Ground state of a quantum tree with four Dirichlet ends

The wires are AB, AC, AD, BE, CF, FG, FI, GH, IJ, BO, CO, GO, IO of length 1. On each, the Hamiltonian is −d²/dx². At an end marked O, ψ = 0. At the vertices A to J, ψ is continuous and its outgoing slopes add up to zero. Bound the lowest level λ₁.

Bounds are rounded outwards (lower ones down, upper ones up), and the tabulated energies are rounded up. Gaps come from the printed bounds.

The total length is 13, and cutting AD, BE, GH or IJ would isolate a part from O, so rearrangement onto an interval with one free end gives λ₁ ≥ π²/676 ≥ 0.0146.

The torsion function w solves −w″ = 1. Its vertex values, named after the vertices, obey Σ(own − neighbour's)/ℓ = Σℓ/2, summed over a vertex's wires, of lengths ℓ:

6A − 2B − 2C − 2D = 3
−2A + 6B − 2E = 3
−2A + 6C − 2F = 3
−2A + 2D = 1
−2B + 2E = 1
−2C + 6F − 2G − 2I = 3
−2F + 6G − 2H = 3
−2G + 2H = 1
−2F + 6I − 2J = 3
−2I + 2J = 1

So (A, B, C, D, E, F, G, H, I, J) = (86, 65, 63, 97, 76, 70, 57, 68, 57, 68)/22.

wire | ℓ | w, with x from the first end | maximum | ∫w | ∫w²
AB | 1 | 43/11 − 5x/11 − x²/2 | 43/11 at A | 116/33 | 12.43
AC | 1 | 43/11 − 6x/11 − x²/2 | 43/11 at A | 3.470 | 12.13
AD | 1 | 43/11 + x − x²/2 | 97/22 at D | 140/33 | 18.02
BE | 1 | 65/22 + x − x²/2 | 38/11 at E | 3.288 | 10.83
CF | 1 | 63/22 + 9x/11 − x²/2 | 3.198 at x = 9/11 | 3.106 | 9.66
FG | 1 | 35/11 − x/11 − x²/2 | 35/11 at F | 98/33 | 8.85
FI | 1 | 35/11 − x/11 − x²/2 | 35/11 at F | 98/33 | 8.85
GH | 1 | 57/22 + x − x²/2 | 34/11 at H | 2.924 | 8.57
IJ | 1 | 57/22 + x − x²/2 | 34/11 at J | 2.924 | 8.57
BO | 1 | 65/22 − 27x/11 − x²/2 | 65/22 at B | 1.561 | 3.16
CO | 1 | 63/22 − 26x/11 − x²/2 | 63/22 at C | 50/33 | 2.98
GO | 1 | 57/22 − 23x/11 − x²/2 | 57/22 at G | 1.379 | 2.46
IO | 1 | 57/22 − 23x/11 − x²/2 | 57/22 at I | 1.379 | 2.46

For a positive function, the least value of −w″/w is a lower bound (Barta), so λ₁ ≥ 1/max w ≥ 0.2268. As a trial state, w gives λ₁ ≤ ∫w/∫w² ≈ 35.24/109.0, at most 0.3234.

Grounding one more vertex (ψ = 0 there) gives a lowest level of at most λ₂. The new torsion function peaks at 27/10 for A, 93/32 for B, 5/2 for C, 121/42 for D, 7/2 for E, 7/2 for F, 4.052 for G, 4.240 for H, 4.052 for I and 4.240 for J. With C grounded it has A = 2, B = 2, D = 5/2, E = 5/2, F = 7/4, G = 15/8, H = 19/8, I = 15/8, J = 19/8 and peaks at D and at E, so Barta gives λ₂ ≥ 0.400.

With more digits, the energy of w is 35.24242/108.9895 ≈ 0.323356, and its variance is 13/108.9895 − 0.323356² ≈ 0.014718. Temple's bound is 0.323356 − 0.014718/(0.4 − 0.323356), so λ₁ ≥ 0.1313, no better than Barta's 0.2268. Each further step solves −v″ = w and replaces w by v. The table gives its energy and variance, and Temple's bound both with λ₂ ≥ 0.4 and with λ₂ ≥ 0.515, which an exact count of levels proves.

step | upper | variance | lower, with 0.4 | with 0.515 | smaller gap/upper | time so far
1 | 0.32336 | 0.014718 | 0.1313 | 0.2465 | 24% | <1 ms
2 | 0.3173 | 0.00057 | 0.3104 | 0.3144 | 0.91% | 2 ms
3 | 0.315681 | 0.000191 | 0.31341 | 0.31472 | 0.30% | 4 ms
4 | 0.315092 | 7.0×10⁻⁵ | 0.31426 | 0.31474 | 0.11% | 5 ms

With the bound on λ₂ at 1.63 times the last energy, this converges slowly. On a wire of length ℓ, a solution of energy k² is fixed by its end values, which allows an exact count. The number of levels below k² is Σ⌊kℓ/π⌋ plus the number of negative Gaussian pivots of the vertex matrix with diagonal Σ cot kℓ and off-diagonals −1/sin kℓ.

Here every kℓ is below π, so only the pivots count.

k | pivots, A to J | count
0.561 | 4.77, 4.03, 3.90, 0.519, 0.342, 2.77, 3.50, 0.581, 2.22, 0.00083 | 0
0.5611 | 4.77, 4.03, 3.90, 0.519, 0.342, 2.76, 3.50, 0.581, 2.22, −0.0033 | 1

The count alone gives 0.31472 ≤ λ₁ ≤ 0.31484. The iteration's best lower bound is sharper, so in all 0.31474 ≤ λ₁ ≤ 0.31484.